Closed-walk bounds for the Γ-matrix Kitaev model on a partly bond-decorated prismatic pentagonal lattice, K = (3, 3, 2)

Spins 3/2, each with five anticommuting Hermitian matrices Γ that square to 1, sit on the infinite prismatic pentagonal lattice with an extra site on each bond of one kind. Its 2D cell has four sites (A, B1, B2, C), and B2(−1,0) is B2 shifted by (−1,0) cells. Each cell's six bonds form three symmetry classes:
class 1, K₁ = 3: B1–B2, B1–B2(−1,0) (original bonds, making chains)
class 2, K₂ = 3: A–B1, A–B2(0,−1) (original bonds, making three-site paths)
class 3, K₃ = 2: A–C, A–C(1,0) (making chains)
A site uses a different Γ for each of its bonds in H = Σ K ΓᵢΓⱼ. Bound the ground-state energy per site, e, without assuming a flux sector.

Bounds are rounded outwards (lower ones down, upper ones up). Gaps come from the printed bounds.

Kitaev's mapping turns H into free Majorana fermions with conserved bond signs uᵢⱼ = −uⱼᵢ = ±1. For the best signs, e = −⟨|ε|⟩/2, averaged over the eigenvalues ε of Mᵢⱼ = iKuᵢⱼ. Row sums show |ε| ≤ 10. The moments μₙ = ⟨εⁿ⟩ count closed walks, and odd loops cancel against their reverses. Let w₁, w₂, w₃, w₄ be the mean product of iu around these loops, from −1 (π flux) to 1:
w₁: A–B1–B2–B1(1,0)–A(1,0)–C(1,0), two hexagons a cell
w₂: A–B1–B2–B1(1,0)–A(1,0)–B2(1,−1)–B1(1,−1)–B2(0,−1), one octagon a cell
w₃: A–B1–B2–B1(1,0)–B2(1,0)–B1(2,0)–A(2,0)–C(2,0)–A(1,0)–C(1,0), two decagons a cell
w₄: A–B1–B2–A(0,1)–C(1,1)–A(1,1)–B2(1,0)–B1(1,0)–A(1,0)–C(1,0), two decagons a cell
With ΣK² = 26 at A, 27 at B1 and 8 at C,
  μ₂ = 22
  μ₄ = 921
  μ₆ = 45271 + 1944w₁
  μ₈ = 2402663 + 251424w₁ + 26244w₂
  μ₁₀ = 133408332 + 23201640w₁ + 4658310w₂ + 116640w₃ + 116640w₄

Cauchy–Schwarz gives e ≥ −√μ₂/2 ≥ −2.3453. An even polynomial that touches t = |ε| from above at 3 and 7 uses more:
  53361 + 9223t² − 137t⁴ + t⁶ − 42000t = (t − 3)²(t − 7)²(121 + 20t + t²) ≥ 0.
Averaging gives 42000⟨|ε|⟩ ≤ 175361 + 1944w₁, which is at most 177305, at w₁ = 1. So e ≥ −35461/16800 > −2.1108.

For a trial sector, take u = 1 along each bond as listed, but −1 on B1–B2 and A–C, repeated in every cell. Then w₁ = 1, w₂ = 1, w₃ = 1 and w₄ = 1, and this sector has μ₄ = 921 and μ₆ = 47215. Hölder's inequality gives e ≤ −√(μ₂³/μ₄)/2 ≤ −1.7000, and polynomials under |ε| of degree 8, 12, 16 and 60 give −1.8832, −1.9352, −1.9591 and −1.9933. An uncertified band sum is −1.9975.

Any even polynomial above |ε| on [0, 10] bounds e from below once every loop is given its worst flux. A linear program picks one of each degree, and Sturm's theorem checks it. The last two columns describe the uncertified optimum, and like the gap they use the loop relations.
degree | loop types | e ≥ | with loop relations | relative gap to −1.9933 | touches at t | w₁, w₂, w₃, w₄
2 | 0 | −2.3453 | −2.3453 | 18% | 4.7 | –
4 | 0 | −2.2241 | −2.2241 | 12% | 4.0, 10.0 | –
6 | 1 | −2.1081 | −2.1081 | 5.8% | 2.9, 7.3 | 1
8 | 2 | −2.0950 | −2.0880 | 4.8% | 2.6, 6.9, 10.0 | 1, 1
10 | 4 | −2.0662 | −2.0542 | 3.1% | 2.0, 5.5, 8.0 | 1, 1, 1, 1
12 | 9 | −2.0634 | −2.0468 | 2.7% | 1.8, 5.2, 7.8, 10.0 | 1, 1, 1, 1
14 | 18 | −2.0567 | −2.0325 | 2.0% | 1.5, 4.5, 6.8, 8.3 | 1, 1, 1, 1
16 | 48 | −2.0567 | −2.0293 | 1.8% | 1.4, 4.3, 6.6, 8.2, 10.0 | 1, 1, 1, 1
18 | 112 | −2.0565 | −2.0228 | 1.5% | 1.2, 3.8, 5.8, 7.4, 8.4 | 1, 1, 1, 1
Two loops of type 1 merge into one of type 2, whose sign is their product. That relation requires 2w₁ − w₂ ≤ 1. Without the relations, the optimum at degree 8 has w₁ = 1 and w₂ = −1, which makes the left side 3.

The best lower bound is the table's entry for degree 18 with loop relations, from a separate polynomial that isn't printed. So −2.0228 ≤ e ≤ −1.9933. At degree 18 with the loop relations, w₁ ≤ −0.32 would force e ≥ −1.9930, so over 34% of those hexagons have zero flux. The 0.0295 between the bounds is too wide for this energy argument to fix the sign of w₁, w₂ or w₃. Only w₁, w₂ and w₃ were tested in this way.